Ground-state bootstrap of a soft mode with three components

On the whole of ℝ³, with ħ = 1, H = ½(p_x² + p_y² + p_z²) + V and
  V = −0.25(x² + y² + z²) − 0.25(x² + y² + z²)² + 3(x²y² + x²z² + y²z²) + 0.1(x² + y² + z²)³ − 3(x + y + z).
Bound the ground energy E₀ on both sides.

Bounds, including derived ones, are rounded outwards (lower ones down, upper ones up). Widths, growth factors and percentages come from the printed numbers, and keep two significant digits.

Expanded, V = 0.1x⁶ + 0.3x⁴y² + 0.3x⁴z² + 0.3x²y⁴ + 0.6x²y²z² + 0.3x²z⁴ + 0.1y⁶ + 0.3y⁴z² + 0.3y²z⁴ + 0.1z⁶ − 0.25x⁴ + 2.5x²y² + 2.5x²z² − 0.25y⁴ + 2.5y²z² − 0.25z⁴ − 0.25x² − 0.25y² − 0.25z² − 3x − 3y − 3z. The ground state is invariant under (y, z) → (z, y) and (x, y) → (y, x). The partial derivatives of V are
  V_x = 0.6x⁵ + 1.2x³y² + 1.2x³z² + 0.6xy⁴ + 1.2xy²z² + 0.6xz⁴ − x³ + 5xy² + 5xz² − 0.5x − 3
  V_y = 0.6x⁴y + 1.2x²y³ + 1.2x²yz² + 0.6y⁵ + 1.2y³z² + 0.6yz⁴ + 5x²y − y³ + 5yz² − 0.5y − 3
  V_z = 0.6x⁴z + 1.2x²y²z + 1.2x²z³ + 0.6y⁴z + 1.2y²z³ + 0.6z⁵ + 5x²z + 5y²z − z³ − 0.5z − 3
Stationarity, ⟨[H, O]⟩ = 0, gives
  O = xp_x: ⟨p_x²⟩ = 0.6⟨x⁶⟩ + 1.2⟨x⁴y²⟩ + 1.2⟨x⁴z²⟩ + 0.6⟨x²y⁴⟩ + 1.2⟨x²y²z²⟩ + 0.6⟨x²z⁴⟩ − ⟨x⁴⟩ + 5⟨x²y²⟩ + 5⟨x²z²⟩ − 0.5⟨x²⟩ − 3⟨x⟩
  O = p_x: 0.6⟨x⁵⟩ + 1.2⟨x³y²⟩ + 1.2⟨x³z²⟩ + 0.6⟨xy⁴⟩ + 1.2⟨xy²z²⟩ + 0.6⟨xz⁴⟩ − ⟨x³⟩ + 5⟨xy²⟩ + 5⟨xz²⟩ − 0.5⟨x⟩ − 3 = 0
So E₀ = ⟨ε⟩, with ε = 0.4x⁶ + 1.2x⁴y² + 1.2x⁴z² + 1.2x²y⁴ + 2.4x²y²z² + 1.2x²z⁴ + 0.4y⁶ + 1.2y⁴z² + 1.2y²z⁴ + 0.4z⁶ − 0.75x⁴ + 7.5x²y² + 7.5x²z² − 0.75y⁴ + 7.5y²z² − 0.75z⁴ − 0.5x² − 0.5y² − 0.5z² − 4.5x − 4.5y − 4.5z.

Every state has ⟨O†O⟩ ≥ 0, and the ground state also has ⟨O†[H, O]⟩ ≥ 0, as O cannot lower its energy.

Give weight 1 to x, y and z and weight 3 to each momentum. Both conditions, for all O up to a total weight, and stationarity, for products of two such O, form a semidefinite program in the moments. Its least and greatest ⟨H⟩ bound E₀, and its duals are checked exactly. The width between the bounds is relative to the zero-point energy, E₀ − min V ≈ 4.34.

constraints | free moments | lower | upper | width | seconds
⟨V⟩ with position moments only | 22 | −5.9757 | none | — | 0.02
weight 3, without ⟨O†[H, O]⟩ ≥ 0 | 21 | −2.04 | none | — | 0.04
weight 3 (23 operators) | 28 | −2.04 | 0.98 | 0.70 | 0.08
weight 4 (47 operators) | 62 | −1.654 | −1.45 | 0.047 | 0.8
weight 5 (86 operators) | 114 | −1.6384 | −1.614 | 0.0056 | 5
weight 6 (150 operators) | 183 | −1.635576 | −1.63523 | 8.0×10⁻⁵ | 42

Trial states give E₀ ≤ −1.15 (Hartree product) and E₀ ≤ −1.635563 (24 oscillator states a variable). The bootstrap's upper bound passes the first at weight 4.

With constraints left out at weight 4, each bound's distance from the opposite end of the best interval, [−1.635576, −1.635563], grows by the factor in brackets:

restriction | lower | upper
momenta appear in no product | −1.690 (×3.0) | −0.13 (×8.1)
no O above weight 3 mixes variables | −1.82 (×10) | 0.35 (×11)
no O above weight 3 mixes three variables | −1.659 (×1.3) | −1.38 (×1.4)
⟨O†O⟩ only without momenta | −4.86 (×170) | −0.23 (×7.6)
⟨O†O⟩ only to weight 3 | −2.04 (×22) | 0.59 (×12)

The same constraints bound other means. The further columns are uncertified.

mean of | certified at weight 4 | a loose optimum at weight 3, without ⟨O†[H, O]⟩ ≥ 0 | Hartree product state
x | [0.5559, 0.5629] | 0.57 | 0.52
x² | [0.554, 0.615] | 0.73 | 0.47
xy | [0.232, 0.260] | 0.19 | 0.27
x⁴ | [0.77, 1.02] | 1.48 | 0.49
p_x² | [1.25, 1.39] | 1.28 | 1.28

O = y − z − 0.26xy + 0.26xz + 0.12y² − 0.12z² − 0.14x²y + 0.14x²z + 0.06xy² − 0.06xz² has zero mean, ⟨O[H, O]⟩ ≤ 0.9997 and ⟨O²⟩ ≥ 0.6193, so E₁ − E₀ ≤ 1.615 (diagonalization gives 1.424). The variance of x is at least 0.237, so the dipole sum rule makes its polarizability at least 4 × 0.237² ≥ 0.224. A Gaussian with variances 0.19, 0.19 and 0.19, centred at (0.52, 0.52, 0.52), gives E₀ ≤ −1.133, above the best upper bound by 12% of the zero-point energy.